Temple's bound for H₆⁵⁺ as a piece of the body-centred cubic lattice

Nuclei 1–6, each of charge 1, are fixed at (0,0,0), (0,0,2), (0,2,0), (1,1,1), (2,0,0) and (2,2,2), in units of 2/√3. An electron in ℝ³, at distances r₁, …, r₆ from them, has H = −½Δ − 1/r₁ − … − 1/r₆ in atomic units. We enclose its ground energy E from a trial function's mean ⟨H⟩ and variance σ².

Bounds are rounded outwards (lower ones down, upper ones up), and gaps come from the printed numbers. Each basis's ⟨H⟩ and Eckart's numerator are rounded up, and ρ and Eckart's denominator down.

The point group C₃v makes the sites within {2,3,5} equivalent. The distances, which the sums use unrounded, are
site | to 1 | to 2 | to 3 | to 4 | to 5 | to 6 | others' charge/distance, summed | ⟨H⟩ in its 1s orbital
1 | 0 | 2.31 | 2.31 | 2 | 2.31 | 4 | 2.05 | −2.48
2 | 2.31 | 0 | 3.27 | 2 | 3.27 | 3.27 | 1.85 | −2.30
4 | 2 | 2 | 2 | 0 | 2 | 2 | 2.50 | −2.86
6 | 4 | 3.27 | 3.27 | 2 | 3.27 | 0 | 1.67 | −2.13

The ground state has no node, so the group leaves it unchanged, and all trial functions below are invariant too. If ρ is at most the next level of that symmetry, then ⟨(H−E)(H−ρ)⟩ ≥ 0, so E ≥ ⟨H⟩ − σ²/(ρ − ⟨H⟩) once ⟨H⟩ < ρ. Birman–Schwinger with N Sturmian shells on each of the 6 sites and a bounded tail certifies these floors under the first three such levels:
N | lowest | second | third | time
2 | −3.75 | −3.58 | −3.53 | 20 ms
4 | −3.06 | −2.47 | −2.16 | 20 ms
6 | −3.03 | −2.39 | −1.98 | 40 ms
8 | −3.03 | −2.37 | −1.94 | 70 ms
12 | −3.02 | −2.36 | −1.93 | 0.8 s
15 | −3.016 | −2.359 | −1.924 | 3.0 s
So take ρ = −2.36.

As a first trial function u, add up
4e^(−1.2r₁²);
−e^(−0.15rᵢ²) + 2e^(−1.2rᵢ²) for i = 2,3,5;
5e^(−0.15r₄²) + 10e^(−1.2r₄²);
−e^(−0.15r₆²) + e^(−1.2r₆²).
With T = −½Δ and V = T − H, normalized u has ⟨T⟩ = 0.739, ⟨V⟩ = 3.665, ‖Tu‖² = 1.558, 2⟨Tu,Vu⟩ = 7.027 and ⟨V²⟩ = 14.778. So ⟨H⟩ is in [−2.927, −2.926] and σ² = ‖Hu‖² − ⟨H⟩² ≈ 1.558 − 7.027 + 14.778 − 8.563, from unrounded integrals, is at most 0.747, which gives E ≥ −2.927 − 0.747/0.566 ≥ −4.25.

Now give each site Gaussians with exponents 0.03×2.5ʲ, j = 0–31 for s, 1–10 for p, 1–6 for d and 2–4 for f, and keep their combinations of that symmetry; the interval integrals take 10 s. Temple uses the Ritz vector, and Lehmann's bound is Temple's maximized over the basis, which grows in j or in angular momentum, whichever gives the smaller σ². The split is the percentage of σ² within 0.1 of a site, from 0.1 to 1, and beyond 1 (uncertified).
basis | size | ⟨H⟩ | σ² ≤ | split | Temple | Lehmann | its gap/(−E)
s, j≤3 | 16 | −2.944 | 0.529 | 35/53/12 | −3.85 | −3.78 | 28%
s, j≤6 | 28 | −2.995 | 0.317 | 74/19/7 | −3.50 | −3.43 | 14%
s, j≤10 | 44 | −2.997 | 0.0981 | 54/23/23 | −3.16 | −3.13 | 4.4%
s, j≤15 | 64 | −2.9974 | 0.0507 | 13/43/44 | −3.077 | −3.048 | 1.7%
sp, j≤15 | 114 | −3.0144 | 0.00820 | 68/20/12 | −3.027 | −3.026 | 0.38%
sp, j≤20 | 134 | −3.01448 | 0.00326 | 20/49/31 | −3.0195 | −3.0187 | 0.14%
spd, j≤20 | 170 | −3.01482 | 0.000775 | 74/18/8 | −3.0161 | −3.0159 | 0.036%
spd, j≤25 | 190 | −3.014825 | 0.000303 | 32/47/21 | −3.01529 | −3.01515 | 0.011%
spdf, j≤25 | 220 | −3.014837 | 9.73×10⁻⁵ | 66/22/12 | −3.01499 | −3.01496 | 0.0041%
spdf, j≤31 | 244 | −3.0148376 | 4.49×10⁻⁵ | 27/48/25 | −3.014907 | −3.014881 | 0.0014%
In the last row Temple's bound is 4.49×10⁻⁵/0.655 ≈ 6.9×10⁻⁵ under ⟨H⟩, and beats the Sturmian floor −3.016.

Raising the top exponent from 7.3 to 286 divides σ² by 3.2 and lifts Temple's bound by 0.34, while the unrounded ⟨H⟩ moves by 0.002. A missing cusp costs variance in proportion to (charge × ψ)² at the site. The best ψ has |ψ| = 0.27 at {1}, |ψ| = 0.17 at {2,3,5}, |ψ| = 0.58 at {4} and |ψ| = 0.094 at {6}, which, counting every site, predicts shares of 14%, 17%, 67% and 2%; within 0.1 of the sites, the row s, j≤6 has 13%, 17%, 68% and 2%. In the row s, j≤15, Lehmann's vector cuts Temple's error, measured from −3.0148376, 1.9-fold although only 89% of it is the wanted state; 11% is the last row's second Ritz state, at −2.36.

Leaving out some of the 244 functions moves the two unrounded bounds as follows:
left out | ⟨H⟩ rises by | Lehmann falls by
j>10 | 6.7×10⁻⁶ | 0.074
exponents up to 0.075 | 2.8×10⁻⁷ | 4.8×10⁻⁶
p | 0.0011 | 0.010
d | 0.00016 | 0.0016
f | 1.2×10⁻⁵ | 0.00018
those on {1} | 0.0047 | 0.0028
those on {2,3,5} | 0.010 | 0.037
those on {4} | 0.022 | 0.043
those on {6} | 0.00073 | 0.00048

The second level's floor from N = 2, −3.58, is under E itself and can't serve as ρ. With ρ = −2.47 from N = 4, Temple's last gap would be 8.2×10⁻⁵ in place of 6.9×10⁻⁵. Lehmann's method with two levels under ρ = −1.93 gives E ≥ −3.014864. Its floor for the second level of this symmetry, with the second Ritz value, puts that level in [−2.356825, −2.356753], which is [0.658012, 0.658111] above E. By Eckart's inequality, at most (⟨H⟩ − E)/(ρ − E) ≤ 2.7×10⁻⁵/0.654 ≤ 4.2×10⁻⁵ of the last Ritz vector's squared norm lies outside the true state. Altogether −3.014864 ≤ E ≤ −3.0148376.